A band-filling lower bound for the infinite-U Hubbard model on the rectangular lattice at n = 3/4

Spin-½ electrons move on an infinite two-dimensional lattice, and the operators c are projected so that no site is doubly occupied. The bond vectors, in the lattice basis, are of two types:
  α (chains): (1,0), with t = 1
  β (between chains): (0,1), with t = 0.7
Each site has four bonds.

  H = −Σ_bonds t T_ij,

with T_ij = Σ_σ (c†_iσ c_jσ + h.c.) and n_i = n_i↑ + n_i↓. There are n = 3/4 electrons per site, and e is the ground-state energy per site. How well does Pauli's principle for the projected operators bound e?

Bounds are rounded outwards (lower ones down, upper ones up), and a tiny safety margin can shift even round values. Gaps and percentages come from the printed numbers.

All sites are equivalent, so a ground state averaged over lattice symmetries and spin rotations has ⟨n_iσ⟩ = 3/8. The projected operators obey {c_iσ, c†_jσ} = δ_ij (1 − n_i,−σ), so a level ε of the hopping matrix holds at most 5/8 of an electron of each spin. For any μ,
  e ≥ 0.75μ + 2 avg f(ε), with f = min(0, τ) and τ = (5/8)(ε − μ),
where avg is the mean over the levels.

The band is ε = −2 cos k₁ − 1.4 cos k₂. Let w sum the products of t over the walks of j steps from the origin to each site. By j:
    1: 1 on (−1,0), (1,0); 0.7 on (0,−1), (0,1). Σw² = 2.98.
    2: 2.98 on (0,0); 1.4 on (−1,−1), (−1,1), (1,−1), (1,1); 1 on (−2,0), (2,0); 0.49 on (0,−2), (0,2). Σw² = 19.2006.
    3: 5.94 on (−1,0), (1,0); 5.229 on (0,−1), (0,1); 2.1 on (−2,−1), (−2,1), (2,−1), (2,1); 1.47 on (−1,−2), (−1,2), (1,−2), (1,2); 1 on (−3,0), (3,0); 0.343 on (0,−3), (0,3). Σw² = 153.77098.
    4: 19.2006 on (0,0); 12.516 on 4 sites; 9.88 on (−2,0), (2,0); 6.8404 on (0,−2), (0,2); 2.94 on 4 sites; 2.8 on 4 sites; 1.372 on 4 sites; 1 on (−4,0), (4,0); 0.2401 on (0,−4), (0,4). Σw² ≈ 1359.7.
    5: 46.603 on (−1,0), (1,0); 43.2607 on (0,−1), (0,1); 24.29 on 4 sites; 19.502 on 4 sites; 14.8 on (−3,0), (3,0); 7.70035 on (0,−3), (0,3); 4.9 on 4 sites; 3.5 on 4 sites; 3.43 on 4 sites; 1.2005 on 4 sites; 1 on (−5,0), (5,0); 0.16807 on (0,−5), (0,5). Σw² ≈ 12725.
The moment M_j = avg ε^j is (−1)^j w at the start, and M_2j = Σw². So M_2 = 2.98, M_4 = 19.2006, M_6 = 153.77098 and M_8 ≈ 1359.7, and odd ones vanish. Numbers marked ≈ are rounded from exact fractions, which the later steps use.

A site's |t| add up to 3.4, so x = ε/3.4 lies in [−1, 1], and any polynomial p(x) ≤ f there gives a bound. It suffices that p ≤ 0 and p ≤ τ, which exact root isolation confirms. The mean of x^j is M_j/3.4^j, shown rounded where it is long.
  μ = 0.4: τ = 0.625ε − 0.25, p = −1.019x² + 1.302x − 0.417, and 0.3 + 2(−0.417 − 1.019 × 149/578) gives e ≥ −1.0594.
  μ = 0.4: τ = 0.625ε − 0.25, p = 0.643x⁴ − 0.214x³ − 1.486x² + 1.402x − 0.346, and 0.3 + 2(−0.346 − 1.486 × 149/578 + 0.643 × 0.14368) gives e ≥ −0.9734.
  μ = 0.4: τ = 0.625ε − 0.25, p = −1.126x⁶ + 0.601x⁵ + 2.122x⁴ − 0.878x³ − 1.956x² + 1.53x − 0.302, and 0.3 + 2(−0.302 − 1.956 × 149/578 + 2.122 × 0.14368 − 1.126 × 0.099541) gives e ≥ −0.9269.
For the last, with each entry rounded from its exact value:
ε | τ | f | p
−3.4 | −2.375 | −2.375 | −2.515
−2.55 | −1.844 | −1.844 | −1.851
−1.7 | −1.313 | −1.313 | −1.350
−0.85 | −0.781 | −0.781 | −0.786
0 | −0.250 | −0.250 | −0.302
0.85 | 0.281 | 0 | −0.047
1.7 | 0.813 | 0 | −0.002
2.55 | 1.344 | 0 | −0.012
3.4 | 1.875 | 0 | −0.009

Upper bounds come from trial states. Uncorrelated sites, filled at random, have energy 0. A Fermi sea with one fixed spin direction on each site (a net spin of 0.38 per site) gives e ≤ −0.5635. Separate strips holding 7/8 of the bonds, in matrix-product states of bond dimension 50, give e ≤ −0.5237. A gap is the distance from a lower bound to −0.5635, relative to the energy 0.5635 gained over the uncorrelated sites.

Higher degrees use longer walks:
highest degree allowed | μ | lower bound | gap | seconds
2 | 0.4 | −1.0594 | 88% | 0.1
4 | 0.4 | −0.9734 | 73% | 0.1
6 | 0.4 | −0.9269 | 64% | 0.2
8 | 0.61 | −0.9078 | 61% | 0.2
12 | 0.53 | −0.8854 | 57% | 0.2
16 | 0.5 | −0.8770 | 56% | 0.4
24 | 0.49 | −0.8708 | 55% | 0.6

Without the projection, the degree-24 bound on the free band is −1.3660, a gap of 142%. The table's last row closes 62% of that.

Anderson's bound instead spreads one cell of H − μN over equivalent terms of an operator h on the sites 00 01 10 11 20 21, numbered from 1, and takes its lowest level over all particle numbers. Sites are named by position, so 10 is the site at (1,0). The best weights, at μ = 1.79, round to
  h = −(T_13 + T_24 + T_35 + T_46)/4 − 0.3(T_12 + T_56)/2 − 0.4 T_34 − 0.73(n_1 + n_2 + n_5 + n_6)/4 − 1.06(n_3 + n_4)/2.
With 0, 1, 2, … electrons the lowest levels are about 0.00, −1.09, −1.68, −1.94, −2.067, −2.066, −1.79. The proved minimum gives e ≥ −2.0674 + 1.79 × 0.75 = −0.7249. A separate certificate, not shown, has less rounded coefficients, and its own minimum over all particle numbers gives −0.7241.
Below, n varies, and new upper bounds are from mean-field states.
n | no projection | degree 24 | cluster | upper bound
1/8 | −0.3872 | −0.3847 | −0.4251 | −0.3481
1/4 | −0.7000 | −0.6801 | −0.7574 | −0.5635
1/2 | −1.1342 | −0.9798 | −0.9979 | −0.7173
3/4 | −1.3660 | −0.8708 | −0.7241 | −0.5635
7/8 | −1.4239 | −0.5949 | −0.4251 | −0.3481
The cluster beats the degree-24 bound at n = 3/4 and 7/8.

Result: −0.7241 ≤ e ≤ −0.5635, a gap of 29%. The lower bound comes from the separate certificate for the cluster.